An organic radical with 16 nuclei, in a field

An electron spin 1/2 has H = 300 Sᶻ + Σ A S·I (model values, MHz) with 1 × ¹⁴N (I = 1, A = 50), 9 × ¹H (I = 1/2, A = 20) and 6 × ¹H (I = 1/2, A = −10). Bound the lowest energy E at M = Sᶻ + Σ Iᶻ = −4, 0 and 3.

Bounds are rounded outwards (lower ones down, upper ones up), and the pieces' minima and the coefficients in Hψ/ψ are rounded down. Gains and percentages come from the printed bounds.

A star of bonds has no sign problem, so by Perron–Frobenius each group's total spin K is maximal in the lowest state, K = (1, 9/2, 3). Give each a piece A S·K + βSᶻ − μm, with m = Sᶻ + Kᶻ. These sum to H − μM if Σβ = 300 + 2μ, and then E ≥ μM + the sum of their minima. Their lower Breit–Rabi levels are −A/4 − μm − ½√(A²(K+½)² + 2Aβm + β²), or AK/2 ± β/2 − μm in the stretched states m = ±(K+½). With μ = 0, β = (194, 106, 0) gives E ≥ −127.567 − 102.719 − 15.000 = −245.286 at every M.

Barta's bound is E ≥ min Hψ/ψ for any ψ > 0, with the off-diagonal elements made negative. View a group as 2K qubits with n up, and take ψ = Π zⁿ. To the diagonal energy, flip-flops add −Σ|A|z(2K − n)/2 with the electron up, and −Σ|A|n/(2z) with it down.

M = −4. The basis state Sᶻ = −1/2, Kᶻ = (1, −3/2, −3) gives E ≤ −(300 + 50×1 − 20×3/2 + 10×3)/2 = −175. With μ = −10.3 the minima are:
  A = 50, β = 104.4, at m = 1/2: −12.5 + 5.15 − ½√(75² + 5220 + 104.4²) ≥ −81.080
  A = 20, β = 205, at m = −2: −5 − 20.6 − ½√(100² − 16400 + 205²) ≥ −119.973
  A = −10, β = −30, at m = −7/2 (stretched): −15 + 15 − 36.05 ≥ −36.050
So E ≥ −81.080 − 119.973 − 36.050 + 41.2 = −195.903. With z = (2.8, 1.6, 0.24), Hψ/ψ is at least:
  electron up, Σn = 4: −196.2 + 95n₁ + 26n₂ − 3.8n₃, least at (0, 0, 4): −211.4
  electron down, Σn = 5: −95 − 33.929n₁ − 16.25n₂ − 15.834n₃, least at (2, 3, 0): −211.608
So E ≥ −211.608 by Barta. Diagonalizing 27 states certifies [−186.816, −186.815], with ⟨Kᶻ⟩ ≈ (0.85, −1.41, −2.98).

M = 0. The basis state Sᶻ = −1/2, Kᶻ = (1, 5/2, −3) gives E ≤ −(300 + 50×1 + 20×5/2 + 10×3)/2 = −215. With μ = −7.2 the minima are:
  A = 50, β = 140, at m = 1/2: −12.5 + 3.6 − ½√(75² + 7000 + 140²) ≥ −98.657
  A = 20, β = 170, at m = 2: −5 + 14.4 − ½√(100² + 13600 + 170²) ≥ −105.165
  A = −10, β = −24.4, at m = −7/2 (stretched): −15 + 12.2 − 25.2 ≥ −28.000
So E ≥ −98.657 − 105.165 − 28.000 = −231.822. With z = (2.85, 2.85, 1), Hψ/ψ is at least:
  electron up, Σn = 8: −334 + 96.25n₁ + 38.5n₂, least at (0, 2, 6): −257
  electron down, Σn = 9: −95 − 33.772n₁ − 13.509n₂, least at (2, 7, 0): −257.107
So E ≥ −257.107 by Barta. Diagonalizing 42 states certifies [−223.840, −223.839], with ⟨Kᶻ⟩ ≈ (0.94, 2.52, −2.99).

M = 3. The basis state Sᶻ = −1/2, Kᶻ = (1, 9/2, −2) gives E ≤ −(300 + 50×1 + 20×9/2 + 10×2)/2 = −230. With μ = 3 the minima are:
  A = 50, β = 174, at m = 1/2: −12.5 − 1.5 − ½√(75² + 8700 + 174²) ≥ −119.595
  A = 20, β = 89, at m = 4: −5 − 12 − ½√(100² + 14240 + 89²) ≥ −106.668
  A = −10, β = 43, at m = −5/2: 2.5 + 7.5 − ½√(35² + 2150 + 43²) ≥ −26.139
So E ≥ −119.595 − 106.668 − 26.139 + 9 = −243.402. With z = (3.4, 5.2, 13), Hψ/ψ is at least:
  electron up, Σn = 11: −933 + 110n₁ + 62n₂ + 60n₃, least at (0, 5, 6): −263
  electron down, Σn = 12: −95 − 32.353n₁ − 11.924n₂ + 4.615n₃, least at (2, 9, 1): −262.407
So E ≥ −263 by Barta. Diagonalizing 33 states certifies [−235.2931, −235.2930], with ⟨Kᶻ⟩ ≈ (0.99, 4.49, −1.99).

Each bound's distance from the upper end of E's enclosure, relative to that end's gain below the basis state. The last two bounds optimize a log ψ that is quadratic in the n's:
M | gain | pieces | Barta | quadratic, lower | quadratic, upper
−4 | 11.815 | 77% | 210% | −188.02 (10%) | −186.786 (0.25%)
0 | 8.839 | 90% | 376% | −224.81 (11%) | −223.824 (0.17%)
3 | 5.293 | 153% | 523% | −236.81 (29%) | −235.2913 (0.032%)